A sum of squares for a Heisenberg magnet on a graph of six sites and ten bonds

Site i has spin sᵢ and spin vector Sᵢ (ħ = 1). Enclose the lowest eigenvalue E₀ of
  (a) H = 3S₁·S₂ + 3S₁·S₃ + 2S₁·S₄ + 2S₂·S₄ + 2S₂·S₅ + 3S₂·S₆ + 2S₃·S₄ + 2S₃·S₅ + 3S₃·S₆ + 2S₄·S₆, with all spins 1/2
  (b) H = S₁·S₂ + S₁·S₃ + S₁·S₄ + S₂·S₄ + S₂·S₅ + S₂·S₆ + S₃·S₄ + S₃·S₅ + S₃·S₆ + S₄·S₆, with all spins 1/2

Bounds are rounded outwards (lower ones down, upper ones up). Percentages come from the rounded numbers as printed.

(a) The aim is to write the energy as a constant plus squares A†A, whose means cannot be negative. Write [i j] for 4Sᵢ·Sⱼ. For spins ½, [i j]² = 3 − 2[i j] and [i j][j k] + [j k][i j] = 2[i k]. H is unchanged by the site permutations (1 6) and (2 3). Average the ground state over the group that these generate, and write ≃ between operators that then have equal means. Let K = 4H ≃ 12[1 2] + 4[1 4] + 4[2 4] + 4[2 5], and take
  A₁ = 4[1 5] + 2[2 5] + 2[3 5] + 3[4 5] + 4[5 6]
    A₁² = 147 − 32[1 5] + 16[1 2] + 16[1 3] + 24[1 4] + 32[1 6] − 8[2 5] + 8[2 3] + 12[2 4] + 16[2 6] − 8[3 5] + 12[3 4] + 16[3 6] − 18[4 5] + 24[4 6] − 32[5 6] ≃ 147 − 64[1 5] + 64[1 2] + 48[1 4] + 32[1 6] − 16[2 5] + 8[2 3] + 24[2 4] − 18[4 5]
  A₂ = 18 + 4[1 2] + 3[2 4] + 4[2 5] + 4[2 6]
    A₂² = 495 + 112[1 2] + 90[2 4] + 112[2 5] + 112[2 6] + 24[1 4] + 32[1 5] + 32[1 6] + 24[4 5] + 24[4 6] + 32[5 6] ≃ 495 + 224[1 2] + 90[2 4] + 112[2 5] + 48[1 4] + 64[1 5] + 32[1 6] + 24[4 5]
Let W = A₁² + A₂², and compare it with the energy term by term:
operator | coefficient in W | in 24K
[1 2] | 64 + 224 = 288 | 288
[1 4] | 48 + 48 = 96 | 96
[2 4] | 24 + 90 = 114 | 96
[2 5] | −16 + 112 = 96 | 96
[1 5] | −64 + 64 = 0 | 0
[1 6] | 32 + 32 = 64 | 0
[2 3] | 8 | 0
[4 5] | −18 + 24 = 6 | 0
1 | 147 + 495 = 642 | 0
So 24K ≃ W − 642 − 18[2 4] − 64[1 6] − 8[2 3] − 6[4 5]. As ⟨W⟩ ≥ 0 and each bracket is −3 or 1, 4E₀ ≥ (−642 − 18 − 64 − 8 − 6)/24 = −123/4 = −30.75.

For an upper bound, take 4a + 4b + 3c, where a = (1,2)(3,5)(4,6), b = (1,4)(2,5)(3,6), c = (1,3)(2,6)(4,5) are products of singlets (↑↓ − ↓↑)/√2. Between two of them, Sᵢ·Sⱼ is −3/4 or 3/4 times the overlap if their bonds link i to j in an odd or even number of steps, and otherwise 0. So
  ⟨a|H|a⟩ = (3/4)(−3 − 2 − 2) = −21/4
  ⟨a|b⟩ = 1/4, ⟨a|H|b⟩ = (3/16)(−3 − 3 − 2 + 2 − 2 − 3 + 2 − 2 − 3 − 2) = −3
  ⟨a|c⟩ = 1/4, ⟨a|H|c⟩ = (3/16)(−3 − 3 − 2 + 2 − 2 − 3 + 2 − 2 − 3 − 2) = −3
  ⟨b|H|b⟩ = (3/4)(−2 − 2 − 3) = −21/4
  ⟨b|c⟩ = 1/4, ⟨b|H|c⟩ = (3/16)(−3 − 3 − 2 + 2 − 2 − 3 + 2 − 2 − 3 − 2) = −3
  ⟨c|H|c⟩ = (3/4)(−3 − 3) = −9/2
and ⟨H⟩ = [16·(−21/4) + 32·(−3) + 24·(−3) + 16·(−21/4) + 24·(−3) + 9·(−9/2)]/[16 + 32·(1/4) + 24·(1/4) + 16 + 24·(1/4) + 9] = −897/122 ≤ −7.3524.

Hence −7.6875 ≤ E₀ ≤ −7.3524, a gap of 4.6% of the trial energy's depth below the spectrum's mean (at 0). Numerically (uncertified) E₀ ≈ −7.4142, so the lower bound has 82% of the slack.

(b) Average as before. Let K = 4H ≃ 4[1 2] + 2[1 4] + 2[2 4] + 2[2 5], and take
  A₁ = [2 5] + [3 5] + 4[4 5] − [4 6] + 6[5 6]
    A₁² = 165 − 2[2 5] + 2[2 3] + 8[2 4] − 2[2 5][4 6] + 12[2 6] − 2[3 5] + 8[3 4] − 2[3 5][4 6] + 12[3 6] − 44[4 5] − 80[5 6] + 46[4 6] ≃ 165 − 4[2 5] + 2[2 3] + 16[2 4] − 4[1 4][2 5] + 24[1 2] − 44[4 5] − 80[1 5] + 46[1 4]
  A₂ = 6 + [1 4] + 2[2 5]
    A₂² = 51 + 10[1 4] + 16[2 5] + 4[1 4][2 5]
  A₃ = 4 + [1 3] + [3 4] + [3 5] + [3 6]
    A₃² = 28 + 6[1 3] + 6[3 4] + 6[3 5] + 6[3 6] + 2[1 4] + 2[1 5] + 2[1 6] + 2[4 5] + 2[4 6] + 2[5 6] ≃ 28 + 12[1 2] + 6[2 4] + 6[2 5] + 4[1 4] + 4[1 5] + 2[1 6] + 2[4 5]
Let W = A₁² + A₂² + 22A₃²:
operator | in W | in 72K
[1 2] | 24 + 22·12 = 288 | 288
[1 4] | 46 + 10 + 22·4 = 144 | 144
[2 4] | 16 + 22·6 = 148 | 144
[2 5] | −4 + 16 + 22·6 = 144 | 144
[2 3] | 2 | 0
[1 4][2 5] | −4 + 4 = 0 | 0
[4 5] | −44 + 22·2 = 0 | 0
[1 5] | −80 + 22·4 = 8 | 0
[1 6] | 22·2 = 44 | 0
1 | 165 + 51 + 22·28 = 832 | 0
So 72K ≃ W − 832 − 4[2 4] − 2[2 3] − 8[1 5] − 44[1 6]. Thus 4E₀ ≥ (−832 − 4 − 2 − 8 − 44)/72 = −445/36 ≥ −12.3612.

For an upper bound, take a + b + c + d, where a = (1,2)(3,5)(4,6), b = (1,3)(2,5)(4,6), c = (1,4)(2,5)(3,6), d = (1,4)(2,6)(3,5). So
  ⟨a|H|a⟩ = (3/4)(−1 − 1 − 1) = −9/4
  ⟨a|b⟩ = 1/2, ⟨a|H|b⟩ = (3/8)(−1 − 1 − 1 − 1 − 1) = −15/8
  ⟨a|c⟩ = 1/4, ⟨a|H|c⟩ = (3/16)(−1 − 1 − 1 + 1 − 1 − 1 + 1 − 1 − 1 − 1) = −9/8
  ⟨a|d⟩ = 1/2, ⟨a|H|d⟩ = (3/8)(−1 − 1 + 1 − 1 − 1 − 1) = −3/2
  ⟨b|H|b⟩ = (3/4)(−1 − 1 − 1) = −9/4
  ⟨b|c⟩ = 1/2, ⟨b|H|c⟩ = (3/8)(−1 − 1 − 1 + 1 − 1 − 1) = −3/2
  ⟨b|d⟩ = 1/4, ⟨b|H|d⟩ = (3/16)(−1 − 1 − 1 + 1 − 1 − 1 + 1 − 1 − 1 − 1) = −9/8
  ⟨c|H|c⟩ = (3/4)(−1 − 1 − 1) = −9/4
  ⟨c|d⟩ = 1/2, ⟨c|H|d⟩ = (3/8)(−1 − 1 − 1 − 1 − 1) = −15/8
  ⟨d|H|d⟩ = (3/4)(−1 − 1 − 1) = −9/4
and ⟨H⟩ = [−9/4 + 2·(−15/8) + 2·(−9/8) + 2·(−3/2) − 9/4 + 2·(−3/2) + 2·(−9/8) − 9/4 + 2·(−15/8) − 9/4]/[1 + 2·(1/2) + 2·(1/4) + 2·(1/2) + 1 + 2·(1/2) + 2·(1/4) + 1 + 2·(1/2) + 1] = −3.

Hence −3.0903 ≤ E₀ ≤ −3, a gap of 3.0% of the trial energy's depth below the spectrum's mean (at 0). Numerically E₀ ≈ −3.0000, so the lower bound has all of the slack.